An acceptor in a spherical valence band without spin–orbit coupling under uniaxial strain

The Luttinger parameters are γ₁ = 1 and γ₂ = γ₃ = −0.1. With spin-1 matrices J, in effective atomic units, H = 0.3p² + 0.3(p·J)² − 0.25J_z² − 1/r. Enclose E, the lowest level with F_z = L_z + J_z = 2 and odd parity, in the 3D continuum.

Bounds are rounded outwards (lower ones down, upper ones up), and each ε up to which W ≥ 0 is proved is rounded down. Gaps and percentages come from the printed numbers.

The bands' inverse masses are 1.2 and 0.6. At p = 0 the states J_z = 1, 0, −1 have energies −0.25, 0 and −0.25, so the lowest edge is E₀ = −0.25. The kinetic energy is ½p·Gp for a 9×9 matrix G, whose symmetric choice has eigenvalues 0, 0.9 (×5) and 1.5 (×3). The momenta commute, so 0.3iε_abc J_c can be added to G_ab for free, which makes them 0.6 (×6) and 1.8 (×3).

The kinetic energy is at least 0.3p², and the sector's lowest Coulomb level has n = 2, so E ≥ −1/(2·0.6·2²) − 0.25 ≥ −0.4584. From above, the trial function r e^(−λr) with nℓ, m, spin = 2p, 1, 1 has ⟨H⟩ = 0.48λ² − 0.5λ − 0.25, and λ = 0.52 gives E ≤ −0.3802.

To prove E ≥ ε, show that H − ε has no negative eigenvalue. For a share t of the kinetic energy, write H − ε = [t(p² + λ²)/2 − 1/r] + W. The bracket is diagonal in the Sturmians, which are Coulomb functions with the common exponent λ and ⟨1/r⟩ = 1. Its entries are tλn − 1, with n = radial nodes + ℓ + 1, so only the first few are negative. W is a sum of squares ‖Xψ‖². Projecting each Xψ on a few Sturmians can only lower it, and leaves a finite matrix (Bazley–Fox).

Take t = 0.59, λ = 0.72 and ε = −0.403, so that W = ½p·(G − 0.59)p + diag(0.000072, 0.250072, 0.000072). Drop the last term, which is positive. Let c₁ to c₆ be ψ's coefficients on (nℓ, m, spin) = (2p, 1, 1), (3p, 1, 1), (4p, 1, 1), (4f, 3, −1), (4f, 2, 0), (4f, 1, 1). The bracket is nonnegative on all others, and on these it gives
  −0.1504c₁² + 0.2744c₂² + 0.6992c₃² + 0.6992c₄² + 0.6992c₅² + 0.6992c₆².
Projected on n ≤ 3, the term in p·(G − t)p adds
  0.2224(c₁ + 0.005396c₂ − 0.3128c₃ − (135/139)c₄ + (45√3/139)c₅ − (9√15/139)c₆)²
  + 0.003594(c₂ + (√10/5)c₃ + (12/37)c₄ − (4√3/37)c₅ + (4√15/185)c₆)²
  + 0.001800(c₃)²
  + 0.1192(c₄ + 1.018c₅ − 1.157c₆)²
  + 0.02787(c₅ − 0.7720c₆)²
  + 0.009646(c₆)².
The sum has the diagonal 0.0720, 0.278, 0.724, 1.03, 0.921, 0.899. Eliminating c₆ down to c₁ gives the pivots 0.899, 0.879, 1.02, 0.718, 0.278, 0.0038. With no negative pivots, E ≥ −0.403.

Now every square is projected on n ≤ N + 1 and ℓ ≤ max ℓ + 1. The upper bound is Rayleigh–Ritz's on n ≤ N, with its own λ, and both are checked in interval arithmetic.
N | max ℓ | functions | λ | t | lower | upper | gap/binding | seconds, given λ
2 | 1 | 1 | 0.75 | 0.54 | −0.4031 | −0.380 | 0.16 | 0.09
3 | 2 | 2 | 0.7 | 0.59 | −0.3982 | −0.380 | 0.12 | 0.1
4 | 3 | 6 | 0.7 | 0.59 | −0.39626 | −0.39501 | 0.0086 | 0.09
6 | 5 | 17 | 1 | 0.29 | −0.395733 | −0.395592 | 9.7e-4 | 0.1
8 | 6 | 31 | 1.2 | 0.2 | −0.395663 | −0.3956329 | 2.1e-4 | 0.1
11 | 7 | 64 | 1.2 | 0.2 | −0.3956442 | −0.39563891 | 3.6e-5 | 0.1
15 | 8 | 104 | 1.5 | 0.12 | −0.39564033 | −0.39563969 | 4.4e-6 | 0.2
21 | 9 | 200 | 1.5 | 0.12 | −0.395639850 | −0.395639760 | 6.2e-7 | 0.3
λ and t are only roughly tuned in each row, so a row can do worse than an earlier bound. The binding energy obeys 0.145639760 ≤ E₀ − E ≤ 0.145639850, and relative gaps use its lower end. The earlier lower bounds fall short of the best upper one by 43% (heaviest mass) and 5.1% (the worked projection).

Keeping only the lowest angular momenta, at N = 11 and the same λ, with t searched afresh:
max ℓ | its weight in ψ at N = 21 (uncertified) | lower | upper
1 | 0.92173 | −0.409 | −0.380
3 | 0.07806 | −0.395686 | −0.395579
5 | 2.1e-4 | −0.3956444 | −0.3956387

At N = 11 and λ = 1.2, a small t leaves more Sturmians with tλn < 1, and a large t makes W ≥ 0 fail sooner:
t | 1/(tλ) | W ≥ 0 is proved up to ε = | lower
0.02 | 41.7 | −0.2644 | none found
0.05 | 16.7 | −0.2860 | none found
0.1 | 8.33 | −0.3220 | −0.3956463
0.2 | 4.17 | −0.3940 | −0.3956442
0.39 | 2.14 | −0.5308 | −0.531

The best Ritz function's moments (uncertified), with the first trial's in brackets, are ⟨1/r⟩ ≈ 0.294 (0.260), ⟨r⟩ ≈ 4.31 (4.81), ⟨p²⟩ ≈ 0.384 (0.270), ⟨J_z⟩ ≈ 0.861 (1.00) and ⟨J_z²⟩ ≈ 0.995 (1.00).

Other levels, bounded the same way:
sector | level | lower | upper | level − E ≥ | ≤
F_z = 1, even | 1 | −0.79677 | −0.79672 | −0.40114 | −0.40108
F_z = 0, even | 1 | −0.56074 | −0.56064 | −0.16511 | −0.16500
F_z = 1, odd | 1 | −0.37402 | −0.37400 | 0.02161 | 0.02164

The sector's lowest level of H + gJ_z² is concave in g, and its slope is the mean ⟨J_z²⟩. So the chords between lower bounds at ±g and E ≤ −0.395639760 enclose that mean.
g | lower at g | lower at −g | mean ≥ | ≤
0.07 | −0.326046031 | −0.465333547 | 0.9941 | 0.9957
0.007 | −0.388675228 | −0.402605448 | 0.99493 | 0.99510
0.0008 | −0.394843843 | −0.396435870 | 0.99489 | 0.99514